Temple's inequality for a sextic potential in four dimensions

(a) A particle in four dimensions has H = −∇² + V with V = 4r⁶ + 9r⁴ − 9r² (ħ²/2m = 1). E₀ is its lowest energy. Enclose E₀ from the mean and variance of H in simple states, with a proved bound on the next level.
(b) E₀ is its lowest energy with angular momentum ℓ = 1. The rest is as in (a).
(c) E₀ is its lowest energy with angular momentum ℓ = 3. The rest is as in (a).

Bounds are rounded outwards (lower ones down, upper ones up), and energy variances are rounded up. Gaps and percentages come from the rounded numbers as printed.

(a) The ground state has no node, so work among radial states. Here ∇²ψ = ψ″ + 3ψ′/r, with weight r³.

Let E₁ be the next level in this sector. The harmonic potential V₀ = 16r² has levels eₙ = 4(4n + 4). Since
  V − V₀ + 99/8 = 4r⁶ + 9r⁴ − 25r² + 99/8 = 4r²(r² − 1)² + 17(r² − 29/34)² + 1/136 ≥ 0
min–max gives E₁ ≥ 32 − 99/8 = 157/8.

If E₁ ≥ ρ, then (H − E₀)(H − ρ) ≥ 0, so a state of mean energy η < ρ and variance σ² gives Temple's bounds η − σ²/(ρ − η) ≤ E₀ ≤ η. Take ρ = 157/8.

For ψ = φ = e^(−2r²), (H − 16)ψ = (4r⁶ + 9r⁴ − 25r²)φ. Averaging over the normalized φ², ⟨rⁿ⁺²⟩/⟨rⁿ⟩ = (n + 4)/8, so ⟨r²⟩ = 1/2, ⟨r⁴⟩ = 3/8, ⟨r⁶⟩ = 3/8, ⟨r⁸⟩ = 15/32, ⟨r¹⁰⟩ = 45/64 and ⟨r¹²⟩ = 315/256. Then
  (ψ, (H − 16)ψ) = ⟨4r⁶ + 9r⁴ − 25r²⟩ = 3/2 + 27/8 − 25/2 = −61/8
  ‖(H − 16)ψ‖² = ⟨16r¹² + 72r¹⁰ − 119r⁸ − 450r⁶ + 625r⁴⟩ = 315/16 + 405/8 − 1785/32 − 675/4 + 1875/8 = 2565/32
so η = 16 − 61/8 = 67/8 and σ² = 2565/32 − (61/8)² = 1409/64. Thus E₀ ≥ 67/8 − (1409/64)/(157/8 − 67/8) = 4621/720 > 6.41.

For ψ = (1 + 2r²)φ with φ = e^(−3r²), (H − 8)ψ = (8r⁸ + 22r⁶ − 81r⁴ + 35r²)φ. Averaging over the normalized φ², ⟨rⁿ⁺²⟩/⟨rⁿ⟩ = (n + 4)/12, so ⟨r²⟩ = 1/3, ⟨r⁴⟩ = 1/6, ⟨r⁶⟩ = 1/9, ⟨r⁸⟩ = 5/54, ⟨r¹⁰⟩ = 5/54, ⟨r¹²⟩ = 35/324, ⟨r¹⁴⟩ = 35/243 and ⟨r¹⁶⟩ = 35/162. Then
  ‖ψ‖² = ⟨4r⁴ + 4r² + 1⟩ = 2/3 + 4/3 + 1 = 3
  (ψ, (H − 8)ψ) = ⟨16r¹⁰ + 52r⁸ − 140r⁶ − 11r⁴ + 35r²⟩ = 40/27 + 130/27 − 140/9 − 11/6 + 35/3 = 31/54
  ‖(H − 8)ψ‖² = ⟨64r¹⁶ + 352r¹⁴ − 812r¹² − 3004r¹⁰ + 8101r⁸ − 5670r⁶ + 1225r⁴⟩ = 1120/81 + 12320/243 − 7105/81 − 7510/27 + 40505/54 − 630 + 1225/6 = 5570/243
so η = 8 + (31/54)/3 = 1327/162 and σ² = (5570/243)/3 − (31/162)² < 7.61. Thus E₀ ≥ 1327/162 − 7.61/(157/8 − 1327/162) > 7.52.

So 7.52 ≤ E₀ ≤ 8.20, a gap of 7.0% of the zero-point energy (9.77). Numerically (uncertified) E₀ ≈ 7.868. On the same scale the lower bounds 6.41 and 7.52 miss it by 15% and 3.6%, and the upper bounds 8.38 and 8.20 by 5.2% and 3.4%. With the numerical E₁ ≈ 27.03 for ρ, the last state would give about 7.787 (uncertified).

(b) Writing ψ = rYf(r), with Y a spherical harmonic, makes f a radial function in 6 dimensions, with ∇²f = f″ + 5f′/r and weight r⁵.

The harmonic potential V₀ = 25r² has levels eₙ = 5(4n + 6). Since
  V − V₀ + 85/4 = 4r⁶ + 9r⁴ − 34r² + 85/4 = (r² − 1)²(4r² + 1) + 16(r² − 9/8)² ≥ 0
min–max gives E₁ ≥ 50 − 85/4 = 115/4.

Take ρ = 115/4.

For f = φ = e^(−5r²/2), (H − 30)f = (4r⁶ + 9r⁴ − 34r²)φ. Averaging over the normalized φ², ⟨rⁿ⁺²⟩/⟨rⁿ⟩ = (n + 6)/10, so ⟨r²⟩ = 3/5, ⟨r⁴⟩ = 12/25, ⟨r⁶⟩ = 12/25, ⟨r⁸⟩ = 72/125, ⟨r¹⁰⟩ = 504/625 and ⟨r¹²⟩ = 4032/3125. Then
  (f, (H − 30)f) = ⟨4r⁶ + 9r⁴ − 34r²⟩ = 48/25 + 108/25 − 102/5 = −354/25
  ‖(H − 30)f‖² = ⟨16r¹² + 72r¹⁰ − 191r⁸ − 612r⁶ + 1156r⁴⟩ = 64512/3125 + 36288/625 − 13752/125 − 7344/25 + 13872/25 = 718152/3125
so η = 30 − 354/25 = 396/25 and σ² = 718152/3125 − (354/25)² < 29.4. Thus E₀ ≥ 396/25 − 29.4/(115/4 − 396/25) > 13.56.

For f = (1 + 2r²)φ with φ = e^(−3r²), (H − 15)f = (8r⁸ + 22r⁶ − 81r⁴ + 45r² − 3)φ. Averaging over the normalized φ², ⟨rⁿ⁺²⟩/⟨rⁿ⟩ = (n + 6)/12, so ⟨r²⟩ = 1/2, ⟨r⁴⟩ = 1/3, ⟨r⁶⟩ = 5/18, ⟨r⁸⟩ = 5/18, ⟨r¹⁰⟩ = 35/108, ⟨r¹²⟩ = 35/81, ⟨r¹⁴⟩ = 35/54 and ⟨r¹⁶⟩ = 175/162. Then
  ‖f‖² = ⟨4r⁴ + 4r² + 1⟩ = 4/3 + 2 + 1 = 13/3
  (f, (H − 15)f) = ⟨16r¹⁰ + 52r⁸ − 140r⁶ + 9r⁴ + 39r² − 3⟩ = 140/27 + 130/9 − 350/9 + 3 + 39/2 − 3 = 13/54
  ‖(H − 15)f‖² = ⟨64r¹⁶ + 352r¹⁴ − 812r¹² − 2844r¹⁰ + 8493r⁸ − 7422r⁶ + 2511r⁴ − 270r² + 9⟩ = 5600/81 + 6160/27 − 28420/81 − 2765/3 + 14155/6 − 6185/3 + 837 − 135 + 9 = 5387/162
so η = 15 + (13/54)/(13/3) = 271/18 and σ² = (5387/162)/(13/3) − (1/18)² < 7.68. Thus E₀ ≥ 271/18 − 7.68/(115/4 − 271/18) > 14.49.

So 14.49 ≤ E₀ ≤ 15.06, a gap of 3.4% of the height above the bottom of the well (16.8). Numerically (uncertified) E₀ ≈ 14.906. On the same scale the lower bounds 13.56 and 14.49 miss it by 8.0% and 2.5%, and the upper bounds 15.84 and 15.06 by 5.6% and 0.92%. With the numerical E₁ ≈ 37.38 for ρ, the last state would give about 14.712 (uncertified).

(c) Writing ψ = r³Yf(r), with Y a spherical harmonic, makes f a radial function in 10 dimensions, with ∇²f = f″ + 9f′/r and weight r⁹.

The harmonic potential V₀ = 36r² has levels eₙ = 6(4n + 10). Since
  V − V₀ + 139/4 = 4r⁶ + 9r⁴ − 45r² + 139/4 = 4r²(r² − 3/2)² + 21(r² − 9/7)² + 1/28 ≥ 0
min–max gives E₁ ≥ 84 − 139/4 = 197/4.

Take ρ = 197/4.

For f = φ = e^(−3r²), (H − 60)f = (4r⁶ + 9r⁴ − 45r²)φ. Averaging over the normalized φ², ⟨rⁿ⁺²⟩/⟨rⁿ⟩ = (n + 10)/12, so ⟨r²⟩ = 5/6, ⟨r⁴⟩ = 5/6, ⟨r⁶⟩ = 35/36, ⟨r⁸⟩ = 35/27, ⟨r¹⁰⟩ = 35/18 and ⟨r¹²⟩ = 175/54. Then
  (f, (H − 60)f) = ⟨4r⁶ + 9r⁴ − 45r²⟩ = 35/9 + 15/2 − 75/2 = −235/9
  ‖(H − 60)f‖² = ⟨16r¹² + 72r¹⁰ − 279r⁸ − 810r⁶ + 2025r⁴⟩ = 1400/27 + 140 − 1085/3 − 1575/2 + 3375/2 = 19715/27
so η = 60 − 235/9 = 305/9 and σ² = 19715/27 − (235/9)² = 3920/81. Thus E₀ ≥ 305/9 − (3920/81)/(197/4 − 305/9) = 7285/237 > 30.7.

So 30.7 ≤ E₀ ≤ 33.9, a gap of 9.3% of the height above the bottom of the well (34.5). Numerically (uncertified) E₀ ≈ 32.59. On the same scale the lower bound misses it by 5.5%, and the upper by 3.8%. With the numerical E₁ ≈ 60.35 for ρ, this state would give about 32.06 (uncertified).